The hyperfine ground state of a copper complex with 5 nuclei

A spin 1/2, S₁, has H = Σ A S₁·I (model values, MHz) with 1 × ³⁵Cl (I = 3/2, A = 6), 2 × ¹⁴N (I = 1, A = 2), 1 × ¹H (I = 1/2, A = 1) and 1 × ⁶³Cu (I = 3/2, A = −12). Bound the lowest energy E₀.

Bounds are rounded outwards (lower ones down, upper ones up), term by term in the sums for δ. Errors come from the printed bounds.

E₀ is at least the sum of the minima of H's parts, and for spins a ≤ b a dot product lies between −a(b+1) and ab. Nucleus by nucleus, E₀ ≥ −6×(1/2)×(3/2 + 1) − 2×2×(1/2)×(1 + 1) − 1×(1/2)×(1/2 + 1) − 12×(1/2)×(3/2) = −21.25.

Call the groups' total spins S₂ to S₅. A star of bonds has no sign problem, so by Perron–Frobenius the ground state has each at its largest size, K = 3/2 for S₂, 2×1 = 2 for S₃, 1/2 for S₄ and 3/2 for S₅. Lieb–Mattis gives its total spin, S = |3/2 + 2 + 1/2 − 3/2 − 1/2| = 2. The collinear state gives E₀ ≤ −(1/2)×(6×3/2 + 2×2 + 1×1/2 + 12×3/2) = −15.75, and group by group E₀ ≥ −6×(1/2)×(3/2 + 1) − 2×(1/2)×(2 + 1) − 1×(1/2)×(1/2 + 1) − 12×(1/2)×(3/2) = −20.25.

Slice the couplings into nested layers, each with one coupling to a sum of spins S(…):
  4 S₁·S₂ ≥ −4×(1/2)×(3/2 + 1) = −5
  S₁·S(2,3) ≥ −1×(1/2)×(7/2 + 1) = −2.25
  S₁·S(2,3,4) ≥ −1×(1/2)×(4 + 1) = −2.5
  −12 S₁·S₅ ≥ −12×(1/2)×(3/2) = −9
So E₀ ≥ −18.75.

The negative couplings give at least −9, and the positive ones can be treated better. For spin 1/2 and A > 0 the ground state has every group up and the central spin down, mixed with single flip-flops. Its energy is −ΣAK/2 − δ, where the secular equation reads δ = Σ A²K/(2ΣAK + 2δ − A). Here 2ΣAK = 27 and A²K = 6²×3/2 = 54, 2²×2 = 8, 1²×1/2 = 0.5. The right side falls with δ, so upper and lower bounds alternate, starting from half the largest A:
  δ ≤ 3 gives δ ≥ 54/27 + 8/31 + 0.5/32 ≥ 2 + 0.258 + 0.015 = 2.273
  δ ≥ 2.273 gives δ ≤ 54/25.546 + 8/29.546 + 0.5/30.546 ≤ 2.114 + 0.271 + 0.017 = 2.402
  δ ≤ 2.402 gives δ ≥ 54/25.804 + 8/29.804 + 0.5/30.804 ≥ 2.0926 + 0.2684 + 0.0162 = 2.3772
  δ ≥ 2.3772 gives δ ≤ 54/25.7544 + 8/29.7544 + 0.5/30.7544 ≤ 2.0968 + 0.2689 + 0.0163 = 2.382
So E₀ ≥ −9 − (27/4 + 2.382) = −18.132.

From above, couple spins of sizes a and b to c (a ⊗ b → c), step by step. In a coupled state Sᵢ acts as gᵢS(X) (projection theorem), with g = 1 at first. Joining X to Y adds the energy G times the product S(X)·S(Y), where G = Σ A gᵢgⱼ over the bonds between them:
  Align S(1,5) to 2: g = 1/4 for spin 1/2 and 3/4 for spin 3/2, inner bonds −12×0.75 = −9.
  Align S(2,3) to 7/2: g = 3/7 for spin 3/2 and 4/7 for spin 2.
  S(1,5) with S(2,3), 2 ⊗ 7/2 → 3/2: product (3.75 − 6 − 15.75)/2 = −9, G = 6×(1/4)×(3/7) + 2×(1/4)×(4/7) = 13/14, energy −117/14; g scales by (6 − 9)/3.75 = −4/5 and 9/5.
  S(1,2,3,5) with S₄, 3/2 ⊗ 1/2 → 2: product (6 − 3.75 − 0.75)/2 = 0.75, G = 1×(−1/5) = −0.2, energy −0.15.
So E₀ ≤ −9 − 117/14 − 0.15 = −2451/140, with S = 2.

Diagonalizing 39 states certifies −17.904 ≤ E₀ ≤ −17.903 MHz. Measured from the upper end, and relative to the 2.153 that it gains below the collinear state, the errors are 155% for nuclei, 109% for groups, 39% for layers, 11% for δ and 18% for the coupled state. At total Sᶻ = 2, ⟨Sᶻ⟩ ≈ −0.293 for S₁, 0.983 for S₂, 1.752 for S₃, 0.480 for S₄ and −0.922 for S₅.